Two electrons around a nucleus of mass 1, L = 1 with even parity: for which nuclear charges is there provably no bound state?

Electrons 1 and 2 move around a nucleus of mass 1, particle 3, whose charge Z > 0 need not be whole. Masses are in units of the electron's. The distances of 1 and 2 from the nucleus are a and b, and from each other u. ∇ acts on the coordinates of all three, and the centre of mass is at rest. E is the bottom of the spectrum for states with orbital angular momentum 1 and even parity. In units of 1/Z bohr and Z² hartree, with λ = 1/Z,
  H = −∇²/2 + V, with V = −1/a − 1/b + λ/u.
With electron 2 in its lowest p orbital (this symmetry rules out an s orbital) and electron 1 far away, the energy is E₀ = −1/16, so E ≤ E₀. The task is to prove that E = E₀, so that nothing lies below this threshold, for as small a λ as possible, and without a basis set. For λ < 1 the far particle feels a net Coulomb attraction, which always binds it, so no proof can pass λ = 1. Variational calculations at six values of λ > 1 find no bound state (computed).

The configurations are |a − b| ≤ u ≤ a + b. The cosines of the triangle's angles at 1, 2 and 3 are c₁ = (a² + u² − b²)/(2au), c₂ = (b² + u² − a²)/(2bu) and c = (a² + b² − u²)/(2ab). The Cartesian coordinates x₁, y₁, x₂, y₂ are measured from 3. If E < E₀, the lowest state with angular momentum 0 about the z axis is unique and has no nodes beyond those that its symmetry forces, so it is χ times a function of a, b and u that is symmetric in a and b, where χ = x₁y₂ − y₁x₂. As ∇²χ = 0, ∇²(χf) = χΔf, where Δf = ∇²f + 2∇χ·∇f/χ. Then
  |∇a|² = 2, |∇b|² = 2, |∇u|² = 2, ∇a·∇b = c, ∇a·∇u = c₁, ∇b·∇u = c₂, Δa = 8/a, Δb = 8/b, Δu = 8/u.

The local energy of φ = χ exp(−S₀ − S) is
  W = Hφ/φ = V + Δ(S₀ + S)/2 − |∇(S₀ + S)|²/2.
For any state ψ of this form, integration by parts gives ⟨ψ|H − W|ψ⟩ = ∫|∇ψ − ψ∇φ/φ|²/2 ≥ 0, so E ≥ inf W (Barta's inequality), and φ need not be normalizable. Here S must be finite inside the region. It may have cusps, but no kink across a surface, which would add a delta function to W. There is nothing to spare far away, so as a → ∞, φ must decay in b exactly as the orbital does, as exp(−b/4). So fix S₀ = ab/(4(a + b)), which does that for either electron, and allow only terms in S that do not disturb it. Write
  u(W − E₀) = M + λ,
where M does not depend on λ. Then E = E₀ whenever λ ≥ −inf M. M is concave in the coefficients of S, so optimizing them is a convex problem with one constraint for each configuration, and only a few constraints are active. Adding a multiple of f to S changes M at the rate u(Δf/2 − ∇(S₀ + S)·∇f). It can raise the best bound by at most its coefficient times the sum of these rates, weighted by the active constraints' Lagrange multipliers. Limits are for ε → 0⁺. Where M diverges, the constraint is that its leading coefficient is not negative, and the rates are those of that coefficient. The rates use the printed coefficients. Multipliers and optimized values are only computed. The multipliers add up to 1, apart from those where M diverges, and negligible ones are left out. “Proved” means that M ≥ the bound, with its denominators cleared, was verified rigorously for all configurations by Bernstein subdivision. Proved bounds on M are rounded down, and the final limit on Z is rounded to the safe side.

With S = 0,
  M = −u/a − u/b + u/16 + u(4a⁴ + 3a³b + 3ab³ − abu² + 4b⁴)/(4ab(a + b)³) − u(2a⁴ + a³b + ab³ − abu² + 2b⁴)/(32(a + b)⁴).
Start with S = α ln(10 + a + b).
With α = 2, M ≥ −2.18 is proved, which covers λ ≥ 2.18.
At the optimum, the active constraint is:
  (1) a = 1/ε + 5.3, b = 5.3, u = 1/ε (particle 1 far away, in line on the same side of 3): M → α/212 − 87/40, multiplier 1

Each new term comes from a scan of simple ones, whose constants, like that in the starting S, are sized from a computed bound state of a related system. Every candidate in turn is added, with all the coefficients roughly optimized, and one is picked by how much it narrows the gap to λ = 1, with a penalty for a long Δf. The other candidates shown are sampled afterwards, favouring those that gain, but leaving out any that beat it or nearly tie. Pairs of the candidates shown are tried too, though some may be skipped. A pair is kept only if it looks clearly better than those tried that include the term picked and have no tiny coefficient. The search also tries dropping a term that it added earlier, or changing any constant in it. These tries are reported only when they are adopted.

Round 1. About 50 candidates are tried for a term βf, including these:
  f = ab(a² + b² − u²)/(10 + a + b)³.
  f = ln(200 + (a − b)²), Δf = 16(a − b)/(a(200 + (a − b)²)) − 16(a − b)/(b(200 + (a − b)²)) + 4(2 − c)/(200 + (a − b)²) + 8(a − b)²(c − 2)/(200 + (a − b)²)².
  f = ab(a² + b² − u²)/(20 + a + b)³.
  f = ln(50 + u), Δf = 8/(u(50 + u)) − 2/(50 + u)².
  f = (a² + b² − u²)/(100 + a + b)³.
  f = ln(50 + a + b + u), Δf = 8/(a(50 + a + b + u)) + 8/(b(50 + a + b + u)) + 8/(u(50 + a + b + u)) − 2(3 + c + c₁ + c₂)/(50 + a + b + u)².
  f = ab/(300 + a² + b²).
With all the coefficients optimized again:
  f | rate at (1) | best β | bound
  ab(a² + b² − u²)/(10 + a + b)³ | 1.4 | 0.068 | −2.09
  ln(200 + (a − b)²) | −1.0 | −0.69 | −1.74
  ab(a² + b² − u²)/(20 + a + b)³ | 1.4 | 0.067 | −2.09
  ln(50 + u) | 0.25 | 3.4 | −1.55
  (a² + b² − u²)/(100 + a + b)³ | 0 | no gain (meaning under about 1% of what is left to gain)
  ln(50 + a + b + u) | 0.13 | 7.1 | −1.57
  ab/(300 + a² + b²) | 0.25 | 3.3 | −1.76
Keep ln(50 + u), so that S = α ln(10 + a + b) + β ln(50 + u).
With β = 3 and α = 3, M ≥ −1.57 is proved, which covers λ ≥ 1.57.
At the optimum, the active constraints are:
  (1) a = 160, b = 7, u = 157.8 (70° apart as seen from 3): multiplier 0.88
  (2) a = 1/ε + 7.1, b = 7.1, u = 1/ε + 14.2 (particle 1 far away, in line on opposite sides of 3): M → 89α/284 − β/4 − 69/40, multiplier 0.12

Round 2. About 50 candidates are tried for a term γf, including these:
  f = ab/(20 + a + b)³, Δf = 8a/(b(20 + a + b)³) + 8b/(a(20 + a + b)³) + 2c/(20 + a + b)³ − 6a(6 + c)/(20 + a + b)⁴ − 6b(6 + c)/(20 + a + b)⁴ + 24ab(2 + c)/(20 + a + b)⁵.
  f = a²b²/(10 + a + b)³, Δf = 20a²/(10 + a + b)³ + 20b²/(10 + a + b)³ + 8abc/(10 + a + b)³ − 12a²b(4 + c)/(10 + a + b)⁴ − 12ab²(4 + c)/(10 + a + b)⁴ + 24a²b²(2 + c)/(10 + a + b)⁵.
  f = (a − b)²/(5 + u)², Δf = 16(a − b)/(a(5 + u)²) − 16(a − b)/(b(5 + u)²) + 4(2 − c)/(5 + u)² − 16(a − b)²/(u(5 + u)³) + 8(a − b)(c₂ − c₁)/(5 + u)³ + 12(a − b)²/(5 + u)⁴.
  f = a²b²/(100 + a + b)³, Δf = 20a²/(100 + a + b)³ + 20b²/(100 + a + b)³ + 8abc/(100 + a + b)³ − 12a²b(4 + c)/(100 + a + b)⁴ − 12ab²(4 + c)/(100 + a + b)⁴ + 24a²b²(2 + c)/(100 + a + b)⁵.
  f = ln(100 + a + b + u), Δf = 8/(a(100 + a + b + u)) + 8/(b(100 + a + b + u)) + 8/(u(100 + a + b + u)) − 2(3 + c + c₁ + c₂)/(100 + a + b + u)².
  f = ab/(10 + a + b)², Δf = 8a/(b(10 + a + b)²) + 8b/(a(10 + a + b)²) + 2c/(10 + a + b)² − 4a(6 + c)/(10 + a + b)³ − 4b(6 + c)/(10 + a + b)³ + 12ab(2 + c)/(10 + a + b)⁴.
  f = ab/(100 + a + b)³, Δf = 8a/(b(100 + a + b)³) + 8b/(a(100 + a + b)³) + 2c/(100 + a + b)³ − 6a(6 + c)/(100 + a + b)⁴ − 6b(6 + c)/(100 + a + b)⁴ + 24ab(2 + c)/(100 + a + b)⁵.
With all the coefficients optimized again:
  f | rates at (1), (2) | weighted sum | best γ | bound
  ab/(20 + a + b)³ | 0.00017, 0 | 0.00015 | 240 | −1.53
  a²b²/(10 + a + b)³ | 1.9, 2.9 | 2.0 | 0.18 | −1.32
  (a − b)²/(5 + u)² | −0.40, 0.87 | −0.25 | −0.78 | −1.50
  a²b²/(100 + a + b)³ | 0.58, 2.9 | 0.86 | 0.21 | −1.48
  ln(100 + a + b + u) | 0.0047, 0.032 | 0.0080 | 4.9 | −1.54
  ab/(10 + a + b)² | 0.042, 0.063 | 0.045 | 2.0 | −1.50
  ab/(100 + a + b)³ | 0.000069, 0 | 0.000061 | 740 | −1.53
Keep a²b²/(10 + a + b)³, so that S = α ln(10 + a + b) + β ln(50 + u) + γa²b²/(10 + a + b)³.
With γ = 0.19, β = 2.6 and α = 2.6, M ≥ −1.34 is proved, which covers λ ≥ 1.34.
At the optimum, the active constraints are:
  (1) a = 78.8, b = 8.3, u = 77.9 (81° apart as seen from 3): multiplier 0.56
  (2) a = 9.5, b = 9.5, u = 19 (in line on opposite sides of 3): multiplier 0.34
  (3) a = 1/ε + 12.6, b = 12.6, u = 1/ε + 0.6 (particle 1 far away, 18° apart as seen from 3): M → −53α/126 + 5β/21 − 2.6γ − 0.35, multiplier 0.08
  (4) a = 1/ε + 13, b = 13, u = 1/ε + 2 (particle 1 far away, 32° apart as seen from 3): M → −21α/52 + 11β/52 − 3γ − 1/4, multiplier 0.02

Round 3. About 45 candidates are tried for a term δf, including these:
  f = a³b³/(a + b)⁵, Δf = 36a³b/(a + b)⁵ + 36ab³/(a + b)⁵ + 18a²b²c/(a + b)⁵ − 10a³b²(10 + 3c)/(a + b)⁶ − 10a²b³(10 + 3c)/(a + b)⁶ + 60a³b³(2 + c)/(a + b)⁷.
  f = (a² + b² − u²)/(10 + a + b)³.
  f = ln(100 + a² + b²), Δf = 4(1000 + 7a² + 7b² + u²)/(100 + a² + b²)².
  f = ln(5 + u), Δf = 8/(u(5 + u)) − 2/(5 + u)².
  f = ab/(10 + a + b)³, Δf = 8a/(b(10 + a + b)³) + 8b/(a(10 + a + b)³) + 2c/(10 + a + b)³ − 6a(6 + c)/(10 + a + b)⁴ − 6b(6 + c)/(10 + a + b)⁴ + 24ab(2 + c)/(10 + a + b)⁵.
  f = 1/(20 + a + b), Δf = −8/(a(20 + a + b)²) − 8/(b(20 + a + b)²) + 4(2 + c)/(20 + a + b)³.
With all the coefficients optimized again:
  f | rates at (1), (2), (3), (4) | weighted sum | best δ | bound
  a³b³/(a + b)⁵ | 0.19, −0.15, 0, 0 | 0.055 | 0.083 | −1.32
  (a² + b² − u²)/(10 + a + b)³ | −0.0012, 0.021, 0, 0 | 0.0065 | 8.7 | −1.30
  ln(100 + a² + b²) | −0.13, 0.76, −0.48, −0.42 | 0.14 | 0.28 | −1.30
  ln(5 + u) | −0.015, −0.18, 0.24, 0.21 | −0.046 | −0.83 | −1.30
  ab/(10 + a + b)³ | −0.00037, −0.0012, 0, 0 | −0.00062 | −56 | −1.30
  1/(20 + a + b) | 0.00087, −0.0050, 0, 0 | −0.0012 | −69 | −1.28
Some of their pairs, including the one that looked best, as δf + ηg:
  f | g | best δ, η | bound
  a³b³/(a + b)⁵ | 1/(20 + a + b) | 0.24, −130 | −1.25
  a³b³/(a + b)⁵ | ln(100 + a² + b²) | 0.51, 0.79 | −1.21
  ab/(10 + a + b)³ | 1/(20 + a + b) | −21, −51 | −1.28
  ln(5 + u) | ab/(10 + a + b)³ | −0.43, −44 | −1.29
Keep a³b³/(a + b)⁵ and ln(100 + a² + b²), so that S = α ln(10 + a + b) + β ln(50 + u) + γa²b²/(10 + a + b)³ + δa³b³/(a + b)⁵ + η ln(100 + a² + b²).
With η = 0.8, δ = 0.5, γ = 0.23, β = 2.8 and α = 1.24, M ≥ −1.23 is proved, which covers λ ≥ 1.23.
At the optimum, the active constraints are:
  (1) a = 12.1, b = 11.3, u = 20.8 (125° apart as seen from 3): multiplier 0.49
  (2) a = 63, b = 8.1, u = 59.4 (60° apart as seen from 3): multiplier 0.28
  (3) a = 68.3, b = 7.7, u = 63.9 (52° apart as seen from 3): multiplier 0.16
  (4) a = 0.85, b = 0.85, u = 1.7 (in line on opposite sides of 3): multiplier 0.04
  (5) a = 1/ε + 15.2, b = 15.2, u = 1/ε (particle 1 far away, in line on the same side of 3): M → −37α/76 + β/4 − 26γ/5 − η/2 + 3/10, multiplier 0.03

Round 4. About 25 candidates are tried for a term ζf, including these:
  f = ab/(10 + a + b)³.
  f = ln(50 + a + b + u).
  f = ln(1000 + a² + b²), Δf = 4(10000 + 7a² + 7b² + u²)/(1000 + a² + b²)².
  f = ab/(10 + a + b)².
  f = (a² + b² − u²)/(10 + a + b)³.
With all the coefficients optimized again:
  f | rates at (1), (2), (3), (4), (5) | weighted sum | best ζ | bound
  ab/(10 + a + b)³ | −0.00087, −0.00029, −0.00016, 0.0048, 0 | −0.00034 | −62 | −1.199
  ln(50 + a + b + u) | −0.019, −0.044, −0.034, 0.34, −0.12 | −0.017 | −2.2 | −1.191
  ln(1000 + a² + b²) | 0.11, −0.25, −0.29, 0.033, −0.5 | −0.076 | −1.1 | −1.181
  ab/(10 + a + b)² | −0.019, −0.025, −0.014, 0.065, −0.24 | −0.023 | −0.64 | −1.204
  (a² + b² − u²)/(10 + a + b)³ | 0.0073, −0.0037, −0.0043, 0.016, 0 | 0.0025 | 13 | −1.199
Keep ln(1000 + a² + b²), so that S = α ln(10 + a + b) + β ln(50 + u) + γa²b²/(10 + a + b)³ + δa³b³/(a + b)⁵ + η ln(100 + a² + b²) + ζ ln(1000 + a² + b²).
With ζ = −1, η = 1.1, δ = 0.6, γ = 0.2, β = 1.3 and α = 1.32, M ≥ −1.188 is proved, which covers λ ≥ 1.188.
At the optimum, the active constraints are:
  (1) a = 29.6, b = 7.4, u = 28.6 (75° apart as seen from 3): multiplier 0.49
  (2) a = 12.4, b = 12.2, u = 20.2 (110° apart as seen from 3): multiplier 0.45
  (3) a = 1/ε + 11.4, b = 11.4, u = 1/ε (particle 1 far away, in line on the same side of 3): M → −91α/228 + β/4 − 7γ/5 − ζ/2 − η/2 − 13/20, multiplier 0.04
  (4) a = 0.15, b = 0.15, u = 0.3 (in line on opposite sides of 3): multiplier 0.02

Round 5. About 7 candidates are tried for a term κf, including these:
  f = ab/(10 + a + b)².
  f = ab/((10 + a + b)(a + b)).
  f = ab(a² + b² − u²)/(10 + a + b)³.
  f = (a² + b² − u²)/(10 + a + b)³.
  f = 1/(10 + a + b), Δf = −8/(a(10 + a + b)²) − 8/(b(10 + a + b)²) + 4(2 + c)/(10 + a + b)³.
  f = (a² + b² − u²)/(10 + a + b)², Δf = 20/(10 + a + b)² − 16(a² + b² − u²)/(a(10 + a + b)³) − 16(a² + b² − u²)/(b(10 + a + b)³) − 8a(2 + c)/(10 + a + b)³ − 8b(2 + c)/(10 + a + b)³ + 8u(c₁ + c₂)/(10 + a + b)³ + 12(2 + c)(a² + b² − u²)/(10 + a + b)⁴.
With all the coefficients optimized again:
  f | rates at (1), (2), (3), (4) | weighted sum | best κ | bound
  ab/(10 + a + b)² | −0.012, −0.020, −0.15, 0.019 | −0.021 | −0.56 | −1.173
  ab/((10 + a + b)(a + b)) | −0.016, −0.029, −0.15, 0.23 | −0.022 | −0.53 | −1.173
  ab(a² + b² − u²)/(10 + a + b)³ | −0.23, 0.68, −11, −0.000041 | −0.25 | no gain
  (a² + b² − u²)/(10 + a + b)³ | −0.00275, 0.00286, 0, 0.00302 | −0.0000001 | no gain
  1/(10 + a + b) | 0.0017, 0.00044, 0, −0.15 | −0.0020 | −4.4 | −1.173
  (a² + b² − u²)/(10 + a + b)² | −0.11, 0.12, −1, 0.030 | −0.039 | −0.46 | −1.167
Keep (a² + b² − u²)/(10 + a + b)², so that S = α ln(10 + a + b) + β ln(50 + u) + γa²b²/(10 + a + b)³ + δa³b³/(a + b)⁵ + η ln(100 + a² + b²) + ζ ln(1000 + a² + b²) + κ(a² + b² − u²)/(10 + a + b)².
With κ = −0.5, ζ = −1, η = 1.3, δ = 0.6, γ = 0.2, β = 0.1 and α = 1.4, M ≥ −1.175 is proved, which covers λ ≥ 1.175.
At the optimum, the active constraints are:
  (1) a = 12.7, b = 12.1, u = 20.9 (115° apart as seen from 3): multiplier 0.52
  (2) a = 38.3, b = 6.5, u = 32.7 (28° apart as seen from 3): multiplier 0.24
  (3) a = 41.1, b = 6.6, u = 34.5 (in line on the same side of 3): multiplier 0.14
  (4) a = 1/ε + 11.75, b = 11.75, u = 1/ε + 23.5 (particle 1 far away, in line on opposite sides of 3): M → 17α/188 − β/4 − 7γ/4 + ζ/2 + η/2 + κ − 9/16, multiplier 0.08
  (5) a = 0.35, b = 0.35, u = 0.7 (in line on opposite sides of 3): multiplier 0.02

Round 6. The term ln(50 + u) now adds little, as the others alone can reach −1.167.
Drop it, so that S = α ln(10 + a + b) + γa²b²/(10 + a + b)³ + δa³b³/(a + b)⁵ + η ln(100 + a² + b²) + ζ ln(1000 + a² + b²) + κ(a² + b² − u²)/(10 + a + b)².
With κ = −0.5, ζ = −1, η = 1.3, δ = 0.64, γ = 0.21 and α = 1.4, M ≥ −1.172 is proved, which covers λ ≥ 1.172.
At the optimum, the active constraints are:
  (1) a = 12.6, b = 12.1, u = 20.9 (116° apart as seen from 3): multiplier 0.51
  (2) a = 38.6, b = 6.5, u = 32.1 (in line on the same side of 3): multiplier 0.39
  (3) a = 1/ε + 11.55, b = 11.55, u = 1/ε + 23.1 (particle 1 far away, in line on opposite sides of 3): M → 89α/924 − 31γ/20 + ζ/2 + η/2 + κ − 49/80, multiplier 0.08
  (4) a = 0.35, b = 0.35, u = 0.7 (in line on opposite sides of 3): multiplier 0.02

Round 7. About 12 candidates are tried for a term βf, including these:
  f = ln(10 + a + b + u), Δf = 8/(a(10 + a + b + u)) + 8/(b(10 + a + b + u)) + 8/(u(10 + a + b + u)) − 2(3 + c + c₁ + c₂)/(10 + a + b + u)².
  f = ln(50 + a + b + u).
  f = ab/(10 + a + b)².
  f = (a² + b² − u²)/(10 + a + b)³.
With all the coefficients optimized again:
  f | rates at (1), (2), (3), (4) | weighted sum | best β | bound
  ln(10 + a + b + u) | −0.043, 0.026, −0.077, 1.7 | 0.016 | 0.39 | −1.163
  ln(50 + a + b + u) | −0.0182, 0.0213, −0.0768, 0.376 | 0.00040 | no gain
  ab/(10 + a + b)² | −0.020, 0.0030, −0.15, 0.038 | −0.020 | −1.3 | −1.147
  (a² + b² − u²)/(10 + a + b)³ | 0.0040, −0.0078, 0, 0.0070 | −0.00086 | −3.6 | −1.165
Keep ab/(10 + a + b)², so that S = α ln(10 + a + b) + γa²b²/(10 + a + b)³ + δa³b³/(a + b)⁵ + η ln(100 + a² + b²) + ζ ln(1000 + a² + b²) + κ(a² + b² − u²)/(10 + a + b)² + βab/(10 + a + b)².
With β = −1.3, κ = −0.7, ζ = −1, η = 1.4, δ = 0.6, γ = 0.246 and α = 1.5, M ≥ −1.152 is proved, which covers λ ≥ 1.152.

In all, S = 1.5 ln(10 + a + b) + 0.246a²b²/(10 + a + b)³ + 0.6a³b³/(a + b)⁵ + 1.4 ln(100 + a² + b²) − ln(1000 + a² + b²) − 0.7(a² + b² − u²)/(10 + a + b)² − 1.3ab/(10 + a + b)²
proves that no such state lies below the threshold if Z ≤ 0.868.